Solvable potentials from below for a quadratic potential with a 1/r⁴ core on the half-line

(a) A particle on the half-line x > 0, with ψ(0) = 0, has H = −d²/dx² + V with V = 4x² + 1/(4x⁴) (ħ²/2m = 1). E₀ < E₁ < … are its levels. Bound the first levels from below, each by its own solvable potential, and enclose the spacing E₁ − E₀.
(b) As in (a), with V = 4x² + 4/x⁴.

Bounds are rounded outwards (lower ones down, upper ones up). Percentages and bounds on E₁ − E₀ come from the rounded numbers as printed.

(a) Writing ψ = xf(x) makes f a radial function in 3 dimensions, with ∇²f = f″ + 2f′/x and weight x².

By the min–max principle, V ≥ V₀ + C everywhere puts each level at least C above the matching level of V₀. The best V₀ can differ for each n.

Level n = 0. The Kratzer potential V₀ = 35/(4x²) − 161/(6x) has levels eₙ = −25921/(36(2n + 7)²). Since
  x⁴(V − V₀ − 265/12) = 4x⁶ − 265x⁴/12 + 161x³/6 − 35x²/4 + 1/4 = (x − 1/3)²[x(x − 23/20)²(4x + 178/15) + (94/75)(x − 6/5)² + 487x/27000 + 4091/658125] + (25/117)(x − 43/90)² ≥ 0
min–max gives E₀ ≥ −529/36 + 265/12 = 133/18.

Level n = 1. The isotonic potential V₀ = 4x² + 3/(4x²) has levels eₙ = 2(4n + 4). Since
  x⁴(V − V₀ + 3/5) = 3x⁴/5 − 3x²/4 + 1/4 = (3/5)(x² − 5/8)² + 1/64 ≥ 0
min–max gives E₁ ≥ 16 − 3/5 = 77/5.

Level n = 2. With the same comparison to V₀ = 4x² + 3/(4x²), min–max gives E₂ ≥ 24 − 3/5 = 117/5.

Upper bounds. The eigenvalues of H on any two-dimensional subspace, its Ritz values, lie above E₀ and E₁ in turn. Take φ = x^(3/2) e^(−9x²/8) and the orthogonal χ = (x² − 4/3)φ. Matrix elements are taken as (g, Hh) = ∫(g′h′ + Vgh). Averaging over the normalized φ², ⟨xⁿ⁺²⟩/⟨xⁿ⟩ = 2(n + 6)/9, so ⟨1/x⁴⟩ = 81/32, ⟨1/x²⟩ = 9/8, ⟨x²⟩ = 4/3, ⟨x⁴⟩ = 64/27 and ⟨x⁶⟩ = 1280/243. Then
  (φ, Hφ) = ⟨145x²/16 − 27/4 + 9/(4x²) + 1/(4x⁴)⟩ = 145/12 − 27/4 + 81/32 + 81/128 = 3263/384
  (φ, Hχ) = ⟨145x⁴/16 − 70x²/3 + 57/4 − 11/(4x²) − 1/(3x⁴)⟩ = 580/27 − 280/9 + 57/4 − 99/32 − 27/32 = 295/432
  (χ, Hχ) = ⟨145x⁶/16 − 479x⁴/12 + 2101x²/36 − 103/4 + 10/(3x²) + 4/(9x⁴)⟩ = 11600/243 − 7664/81 + 2101/27 − 103/4 + 15/4 + 9/8 = 19555/1944
  ‖χ‖² = ⟨x⁴ − 8x²/3 + 16/9⟩ = 64/27 − 32/9 + 16/9 = 16/27
The Ritz values solve (E − 3263/384)(E − 19555/1152) = 87025/110592, so E₀ ≤ 917/72 − √((4883/1152)² + 87025/110592) < 8.41 and E₁ ≤ 917/72 + √((4883/1152)² + 87025/110592) < 17.07.

So 7.38 ≤ E₀ ≤ 8.41 and 15.40 ≤ E₁ ≤ 17.07, which gives 6.99 ≤ E₁ − E₀ ≤ 9.69. Numerically (not certified) the levels are 8.261, 16.859 and 25.273, so the lower bounds 7.38, 15.40 and 23.40 miss by 10%, 17% and 22% of the first spacing.

(b) Level n = 0. The isotonic potential V₀ = 4x² + 6/x² has levels eₙ = 2(4n + 7). Since
  x⁴(V − V₀ + 9/4) = 9x⁴/4 − 6x² + 4 = (9/4)(x² − 4/3)² ≥ 0
min–max gives E₀ ≥ 14 − 9/4 = 47/4.

Level n = 1. The Kratzer potential V₀ = 460/(9x²) − 874/(9x) has levels eₙ = −190969/(9(3n + 23)²). Since
  x⁴(V − V₀ − 205/4) = 4x⁶ − 205x⁴/4 + 874x³/9 − 460x²/9 + 4 = (x − 7/12)²[(x − 17/10)²(4x² + 274x/15 + 119/50) + (x − 11/5)² + 584x/128625 + 9041/245000] + 14237x³/74088 + 8635x²/42336 ≥ 0
min–max gives E₁ ≥ −190969/6084 + 205/4 = 30209/1521.

Level n = 2. With the same comparison to V₀ = 4x² + 6/x², min–max gives E₂ ≥ 30 − 9/4 = 111/4.

Upper bounds. Take φ = x⁷ e^(−6x) and the orthogonal χ = (x − 17/12)φ. Averaging over the normalized φ², ⟨xⁿ⁺¹⟩/⟨xⁿ⟩ = (n + 17)/12, so ⟨1/x⁴⟩ = 216/455, ⟨1/x³⟩ = 18/35, ⟨1/x²⟩ = 3/5, ⟨1/x⟩ = 3/4, ⟨x⟩ = 17/12, ⟨x²⟩ = 17/8, ⟨x³⟩ = 323/96 and ⟨x⁴⟩ = 1615/288. Then
  (φ, Hφ) = ⟨4x² + 36 − 84/x + 49/x² + 4/x⁴⟩ = 17/2 + 36 − 63 + 147/5 + 864/455 = 11647/910
  (φ, Hχ) = ⟨4x³ − 17x²/3 + 36x − 141 + 175/x − 833/(12x²) + 4/x³ − 17/(3x⁴)⟩ = 323/24 − 289/24 + 51 − 141 + 525/4 − 833/20 + 72/35 − 1224/455 = 419/1092
  (χ, Hχ) = ⟨4x⁴ − 34x³/3 + 1585x²/36 − 198x + 1565/4 − 1309/(4x) + 14737/(144x²) − 34/(3x³) + 289/(36x⁴)⟩ = 1615/72 − 5491/144 + 26945/288 − 561/2 + 1565/4 − 3927/16 + 14737/240 − 204/35 + 1734/455 = 335033/131040
  ‖χ‖² = ⟨x² − 17x/6 + 289/144⟩ = 17/8 − 289/72 + 289/144 = 17/144
The Ritz values solve (E − 11647/910)(E − 335033/15470) = 175561/140777, so E₀ ≤ 133258/7735 − √((68517/15470)² + 175561/140777) < 12.67 and E₁ ≤ 133258/7735 + √((68517/15470)² + 175561/140777) < 21.80.

So 11.75 ≤ E₀ ≤ 12.67 and 19.86 ≤ E₁ ≤ 21.80, which gives 7.19 ≤ E₁ − E₀ ≤ 10.05. Numerically (not certified) the levels are 12.640, 21.669 and 30.431, so the lower bounds 11.75, 19.86 and 27.75 miss by 9.9%, 20% and 30% of the first spacing.